The Jordan–Wigner solution of the XY model in a field on a pentagon

Each site has a spin ½ with Pauli matrices X, Y, Z, and a string is a product of these. Enclose the lowest eigenvalue E₀ of
  (a) H = −X₁X₂ − X₂X₃ − X₃X₄ − X₄X₅ − X₁X₅ − 2Y₁Y₂ − 2Y₂Y₃ − 2Y₃Y₄ − 2Y₄Y₅ − 2Y₁Y₅ − 2Z₁ − 2Z₂ − 2Z₃ − 2Z₄ − 2Z₅
  (b) H = X₁X₂ + X₂X₃ + X₃X₄ + X₄X₅ + X₁X₅ + Y₁Y₂ + Y₂Y₃ + Y₃Y₄ + Y₄Y₅ + Y₁Y₅ − 2Z₁ − 2Z₂ − 2Z₃ − 2Z₄ − 2Z₅
  (c) H = −2X₁X₂ − 2X₂X₃ − 2X₃X₄ − 2X₄X₅ − 2X₁X₅ − 2Y₁Y₂ − 2Y₂Y₃ − 2Y₃Y₄ − 2Y₄Y₅ − 2Y₁Y₅ − Z₁ − Z₂ − Z₃ − Z₄ − Z₅

Bounds, including intermediate ones, are rounded outwards (lower ones down, upper ones up). Percentages come from the rounded numbers as printed.

(a) Let aⱼ = Z₁⋯Zⱼ₋₁Xⱼ and bⱼ = Z₁⋯Zⱼ₋₁Yⱼ, which all anticommute and square to 1. The parity Π = Z₁Z₂Z₃Z₄Z₅ commutes with H. Then X₁X₂ = ia₂b₁, X₂X₃ = ia₃b₂, X₃X₄ = ia₄b₃, X₄X₅ = ia₅b₄, X₁X₅ = −ia₁b₅Π, Y₁Y₂ = ia₁b₂, Y₂Y₃ = ia₂b₃, Y₃Y₄ = ia₃b₄, Y₄Y₅ = ia₄b₅, Y₁Y₅ = −ia₅b₁Π, Z₁ = −ia₁b₁, Z₂ = −ia₂b₂, Z₃ = −ia₃b₃, Z₄ = −ia₄b₄, Z₅ = −ia₅b₅. So H = Σ Mⱼₖ iaⱼbₖ in each sector. Rotating the a's and the b's separately makes M diagonal, so the levels are Σ ±ε over its singular values ε. The level −Σε has Π = sign det M, and each change of a sign flips Π.

For Π = 1, M = [[2, −2, 0, 0, 1], [−1, 2, −2, 0, 0], [0, −1, 2, −2, 0], [0, 0, −1, 2, −2], [2, 0, 0, −1, 2]] and MMᵀ = [[9, −6, 2, −2, 6], [−6, 9, −6, 2, −2], [2, −6, 9, −6, 2], [−2, 2, −6, 9, −6], [6, −2, 2, −6, 9]], with characteristic polynomial x⁵ − 45x⁴ + 610x³ − 2850x² + 2525x − 625 = (x − 25)(x² − 10x + 5)². Its roots x = ε² give
  ε² = 25, so ε = 5
  ε² = 5 − 2√5, so 0.726 < ε < 0.727, twice
  ε² = 5 + 2√5, so 3.077 < ε < 3.078, twice
As det M = 25, no mode need be excited. The lowest level is at least −0.727 − 0.727 − 3.078 − 3.078 − 5 = −12.61 and at most −12.606.

For Π = −1, M = [[2, −2, 0, 0, −1], [−1, 2, −2, 0, 0], [0, −1, 2, −2, 0], [0, 0, −1, 2, −2], [−2, 0, 0, −1, 2]] and MMᵀ = [[9, −6, 2, 2, −6], [−6, 9, −6, 2, 2], [2, −6, 9, −6, 2], [2, 2, −6, 9, −6], [−6, 2, 2, −6, 9]], with characteristic polynomial x⁵ − 45x⁴ + 610x³ − 2370x² + 3485x − 1681 = (x − 1)(x² − 22x + 41)². Its roots x = ε² give
  ε² = 1, so ε = 1
  ε² = 11 − 4√5, so 1.433 < ε < 1.434, twice
  ε² = 11 + 4√5, so 4.465 < ε < 4.466, twice
As det M = −41, no mode need be excited. The lowest level is at least −1 − 1.434 − 1.434 − 4.466 − 4.466 = −12.8 and at most −12.796.

So −12.800 ≤ E₀ ≤ −12.796, and the ground state has Π = −1. The term-by-term bound, −25, is 95% deeper than this lower bound.

(b) For Π = 1, M = [[2, 1, 0, 0, −1], [1, 2, 1, 0, 0], [0, 1, 2, 1, 0], [0, 0, 1, 2, 1], [−1, 0, 0, 1, 2]] and MMᵀ = [[6, 4, 1, −1, −4], [4, 6, 4, 1, −1], [1, 4, 6, 4, 1], [−1, 1, 4, 6, 4], [−4, −1, 1, 4, 6]], with characteristic polynomial x⁵ − 30x⁴ + 275x³ − 750x² + 625x = x(x² − 15x + 25)². Its roots x = ε² give
  ε² = 0, so ε = 0
  ε² = 15/2 − 5√5/2, so 1.381 < ε < 1.382, twice
  ε² = 15/2 + 5√5/2, so 3.618 < ε < 3.619, twice
As det M = 0, a zero mode fixes the parity at no cost. The lowest level is at least −1.382 − 1.382 − 3.619 − 3.619 = −10.002 and at most −9.998.

For Π = −1, M = [[2, 1, 0, 0, 1], [1, 2, 1, 0, 0], [0, 1, 2, 1, 0], [0, 0, 1, 2, 1], [1, 0, 0, 1, 2]] and MMᵀ = [[6, 4, 1, 1, 4], [4, 6, 4, 1, 1], [1, 4, 6, 4, 1], [1, 1, 4, 6, 4], [4, 1, 1, 4, 6]], with characteristic polynomial x⁵ − 30x⁴ + 275x³ − 830x² + 225x − 16 = (x − 16)(x² − 7x + 1)². Its roots x = ε² give
  ε² = 16, so ε = 4
  ε² = 7/2 − 3√5/2, so 0.381 < ε < 0.382, twice
  ε² = 7/2 + 3√5/2, so 2.618 < ε < 2.619, twice
As det M = 4, the lowest mode must be excited. The lowest level is at least −0.382 − 2.619 − 2.619 − 4 + 0.381 = −9.239 and at most −9.235.

So −10.002 ≤ E₀ ≤ −9.998, and the ground state has Π = 1. The term-by-term bound, −20, is 100% deeper than this lower bound.

(c) For Π = 1, M = [[1, −2, 0, 0, 2], [−2, 1, −2, 0, 0], [0, −2, 1, −2, 0], [0, 0, −2, 1, −2], [2, 0, 0, −2, 1]] and MMᵀ = [[9, −4, 4, −4, 4], [−4, 9, −4, 4, −4], [4, −4, 9, −4, 4], [−4, 4, −4, 9, −4], [4, −4, 4, −4, 9]], with characteristic polynomial x⁵ − 45x⁴ + 650x³ − 4250x² + 13125x − 15625 = (x − 25)(x − 5)⁴. Its roots x = ε² give
  ε² = 25, so ε = 5
  ε² = 5, so ε = √5, four times
As det M = 125, no mode need be excited. The lowest level is −√5 − √5 − √5 − √5 − 5 = −5 − 4√5 ≈ −13.9443.

For Π = −1, M = [[1, −2, 0, 0, −2], [−2, 1, −2, 0, 0], [0, −2, 1, −2, 0], [0, 0, −2, 1, −2], [−2, 0, 0, −2, 1]] and MMᵀ = [[9, −4, 4, 4, −4], [−4, 9, −4, 4, 4], [4, −4, 9, −4, 4], [4, 4, −4, 9, −4], [−4, 4, 4, −4, 9]], with characteristic polynomial x⁵ − 45x⁴ + 650x³ − 2970x² + 325x − 9 = (x − 9)(x² − 18x + 1)². Its roots x = ε² give
  ε² = 9, so ε = 3
  ε² = 9 − 4√5, so 0.236 < ε < 0.237, twice
  ε² = 9 + 4√5, so 4.236 < ε < 4.237, twice
As det M = −3, no mode need be excited. The lowest level is at least −0.237 − 0.237 − 3 − 4.237 − 4.237 = −11.948 and at most −11.944.

So E₀ = −5 − 4√5 ≈ −13.9443, and the ground state has Π = 1. The term-by-term bound, −25, is 79% too low.